Effective mass along ∇x from the ground state's density, in a square lattice with plane group p4gm

In the infinite continuum, H = −∇² + (∇²√ρ)/√ρ has ground state √ρ, where

ρ = 1 + 0.25 C₁ − 0.35 C₂
C₁ = cos 2x + cos 2y
C₂ = sin 2x sin y − sin x sin 2y

For small k along ∇x the lowest band is φ|k|². Bound φ = m/m*, which is also a mean-field condensate's superfluid fraction at this density.

Bounds are rounded outwards (lower ones down, upper ones up). Percentages come from the printed numbers.

For periodic u, the state √ρ exp(iκ(x + u)) has energy κ²J, where J = ⟨ρ|∇(x + u)|²⟩ is a mean over the cell. The best u is exact to order κ², so φ = min J. Subdividing the cell proves 0.18 ≤ ρ ≤ 1.56, so φ ≥ 0.18. By Cauchy–Schwarz, any conserved current also gives a lower bound. A uniform one gives φ ≥ 1/⟨1/ρ⟩ ≥ 0.80, and straight streamlines (Leggett) the mean of each line's harmonic mean, φ ≥ 0.86. At fixed x, ρ averages to 1 + 0.25 cos 2x, so the best u(x) gives the harmonic mean of that, φ ≤ 0.969.

Any u has a residual r = ∇·ρ∇(x + u), and correcting it would lower J by exactly ⟨r (−∇·ρ∇)⁻¹ r⟩. Replacing ρ there by its extremes puts the minimum between J − R/0.18 and J − R/1.56, where R = ⟨r (−∇²)⁻¹ r⟩. These 16 waves are needed, with −∇²f = tf:

wave | t | mean square
f₁ = sin 2x | 4 | 1/2
f₂ = cos 2x sin y | 5 | 1/4
f₃ = cos x sin 2y | 5 | 1/4
f₄ = sin y | 1 | 1/2
f₅ = sin x cos y | 2 | 1/4
f₆ = sin 2x cos 2y | 8 | 1/4
f₇ = sin 3x cos y | 10 | 1/4
f₈ = sin x cos 3y | 10 | 1/4
f₉ = cos 3x sin 2y | 13 | 1/4
f₁₀ = cos 2x sin 3y | 13 | 1/4
f₁₁ = sin 4x | 16 | 1/2
f₁₂ = cos 4x sin y | 17 | 1/4
f₁₃ = cos x sin 4y | 17 | 1/4
f₁₄ = sin 3x cos 3y | 18 | 1/4
f₁₅ = sin 4x cos 2y | 20 | 1/4
f₁₆ = sin 2x cos 4y | 20 | 1/4

∇x·∇C₁ = −2 f₁ and ∇x·∇C₂ = 2 f₂ − f₃. So u = 0 has r = −0.5 f₁ − 0.7 f₂ + 0.35 f₃ and R = 0.5²×(1/2)/4 + 0.7²×(1/4)/5 + 0.35²×(1/4)/5 ≈ 0.06188, giving 0.656 ≤ φ ≤ 0.961, which gains nothing from below. Next vary u in f₁, f₂ and f₃.

−∇·(C₁∇f₁) = 4 f₆ + 4 f₁₁
−∇·(C₂∇f₁) = −f₃ + 3 f₉ − 4 f₁₂
−∇·(C₁∇f₂) = −(3/2) f₂ + (1/2) f₄ + (7/2) f₁₀ + (9/2) f₁₂
−∇·(C₂∇f₂) = (1/4) f₅ − (5/4) f₇ − (5/4) f₈ + 2 f₁₁ + (9/4) f₁₄ − (5/2) f₁₅
−∇·(C₁∇f₃) = (3/2) f₃ + (7/2) f₉ + (9/2) f₁₃
−∇·(C₂∇f₃) = −(1/2) f₁ + (1/4) f₅ + (5/4) f₇ − (5/4) f₈ − (9/4) f₁₄ + (5/2) f₁₆

With coefficients c₁, c₂ and c₃, J = 1 + 0.5 c₁ + 0.35 c₂ − 0.175 c₃ + 2 c₁² + 0.175 c₁c₃ + 1.15625 c₂² + 1.34375 c₃². Near its minimum, u = −0.13 f₁ − 0.15 f₂ + 0.07 f₃ has J ≈ 0.9351 and
r = 0.00775 f₁ − 0.00625 f₂ + 0.01925 f₃ + 0.01875 f₄ − 0.007 f₅ + 0.13 f₆ + 0.09625 f₇ + 0.035 f₈ − 0.19775 f₉ + 0.13125 f₁₀ + 0.025 f₁₁ + 0.35075 f₁₂ − 0.07875 f₁₃ − 0.17325 f₁₄ + 0.13125 f₁₅ + 0.06125 f₁₆.
Then R ≈ 0.00468 (its largest parts being 39% from f₁₂, 16% from f₉ and 11% from f₆), so 0.909 ≤ φ ≤ 0.933. The best u has the symmetry of ∇x·∇ρ, and all such waves up to a cutoff give:

symmetrized waves in u | J ≤ | φ ≥ | φ ≤ | width/(1 − φ) | time
5 with t ≤ 5 | 0.935 | 0.909 | 0.932 | 32% | 0.5 ms
11 with t ≤ 13 | 0.934 | 0.915 | 0.931 | 22% | 0.3 ms
25 with t ≤ 32 | 0.9289 | 0.9264 | 0.9286 | 3.1% | 0.4 ms
56 with t ≤ 72 | 0.928163 | 0.928060 | 0.928151 | 0.13% | 0.5 ms
124 with t ≤ 157 | 0.9281317 | 0.9281282 | 0.9281313 | 0.0043% | 1 ms
273 with t ≤ 346 | 0.92813060 | 0.92813057 | 0.92813059 | 2.8×10⁻⁵% | 8 ms

So 1.07743458 ≤ m*/m ≤ 1.07743462. Second order in ρ − 1 gives 1 − 0.06188, which is provably too high, by about 14% of 1 − φ.

Changing the modulation gives:

ρ | second order | certified φ
1 + 0.125 C₁ − 0.175 C₂ | 0.9845 | [0.9838, 0.9839]
1 − 0.125 C₁ + 0.175 C₂ | 0.9845 | [0.9846, 0.9847]
1 − 0.35 C₂ | 0.9694 | [0.9680, 0.9681]
1 + 0.25 C₁ | 0.9688 | [0.9676, 0.9677]